Stark shift of N-methylacetamide at 3 kV/cm

Treat N-methylacetamide (SMILES CNC(C)=O), with the dihedral O–C–N–C near 0°, as a rigid rotor with principal axes a, b and c, ignoring nuclear spin and any torsion or inversion (whose tunnelling can average away a component of a real dipole). Its calculated dipole (B3LYP/def2-SVPD) is 0.91 D along the a axis and 3.76 D along the b axis. With no angular momentum about the field, a state is a function of the field's direction n = (x, y, z) in the frame (a, b, c). In GHz, with its rounded rotational constants, a coupling of 0.5034 per D·kV/cm and L = −i n×∇ on the unit sphere,

H = 10 L_x² + 3.83 L_y² + 2.87 L_z² − 1.37x − 5.68y.

Bound its lowest eigenvalue E, and how well 3 kV/cm orients the dipole. All claims are about this model, not about experiment.

Bounds, including derived ones and any figure marked "at least", are rounded outwards (lower ones down, upper ones up), and the field term's minimum is rounded down. Gaps and percentages come from the printed bounds.

The field term alone gives E ≥ −5.84289. To use the kinetic energy, take Barta's bound E ≥ min Hψ/ψ with ψ = exp(k·n). The linear part of this local energy is (6.7k_x − 1.37)x + (12.87k_y − 5.68)y, when k_z = 0, and the rest is −10(n×k)_x² − 3.83(n×k)_y² − 2.87(n×k)_z². Cancelling the linear part, with k ≈ (0.204, 0.441, 0), proves E ≥ −2.11. The better choice k = (0.15, 0.35, 0) has

Hψ/ψ ≈ −0.365x − 1.1755y − 0.3516x² + 0.3014xy − 0.0646y² − 1.3112z².

Add 1.312(x² + y² + z² − 1), which is zero, and complete the squares:

0.9604(x + 0.1569y − 0.19)² + 1.224(y − 0.4569)² + 0.000825z² − 1.6021.

Done in exact fractions, this gives E ≥ −1.603.

From above, k = (0.19, 0.42, 0) has |⟨n⟩| = coth 2|k| − 1/(2|k|) = 0.291203, with |k| = 0.460977, and energy (0.291203/0.460977)(3.35·0.19² + 6.435·0.42² − 1.37·0.19 − 5.68·0.42). Hence E ≤ −0.8779.

For a convergent ladder, keep the spherical harmonics up to J, and within the rest replace the field term by its minimum, about −5.84289. That lowers H and leaves only shell J + 1 coupled; higher shells lie above 2.87(J + 2)(J + 3) − 5.84289. At J = 0 the coupled levels solve E = −1.37²/[3(0.857 − E)] − 5.68²/[3(7.027 − E)], the rest of shell 1 lies at 7.987, and the bound is the least of all these.

J | lower | Ritz (upper) | gap/|E| | time
0 | −1.6 | 0 | 181% | 4 ms
1 | −0.888 | −0.865 | 2.6% | 5 ms
2 | −0.88335 | −0.88323 | 0.014% | 6 ms
3 | −0.88333426 | −0.88333403 | 2.6×10⁻⁵% | 5 ms
4 | −0.88333424 | −0.88333423 | 1.1×10⁻⁶% | 7 ms

So the exponentials miss E by 81% from below and 0.62% from above, and the ladder passes them at J = 0 and J = 2. Second-order perturbation theory, −(1.37²/6.7 + 5.68²/12.87)/3 = −0.9290, is too low by at least 0.045. Harmonic libration about the field, with quanta 5.791 and 10.63, gives half their sum less 5.84289, or 2.3676, too high by at least 3.2. Taken alone, the dipole along a gives [−0.092446, −0.092445] and the dipole along b gives [−0.80146, −0.80145]; their sum is too low by at least 0.010.

E is concave in the field, and its slope against the relative field is −√(1.37² + 5.68²)⟨cos⟩, for the angle between dipole and field. At 2.97 and 3.03 kV/cm it is at least −0.86656 and −0.90026, against at most −0.88333 midway. So (−0.86656 + 0.88333)/0.01 ≤ √(1.37² + 5.68²)⟨cos⟩ ≤ (−0.88333 + 0.90026)/0.01, and for N-methylacetamide ⟨cos⟩ lies in [0.2870, 0.2898]. The last Ritz state has ⟨n⟩ = (0.119, 0.268, 0), uncertified, for a dipole along (0.234, 0.972, 0). The next eigenvalue of this H, 6.7 above E without a field, lies in [6.395064, 6.395065] by the last row's matrices, which is 7.27839 to 7.27840 above it.

Gaps and ratios use the printed bounds unless stated. Intermediate decimals and uncertified values are each rounded from full precision, but the libration estimate uses the printed ones. The comparisons with E use the table's best bounds, which are tighter than the worked exponentials'.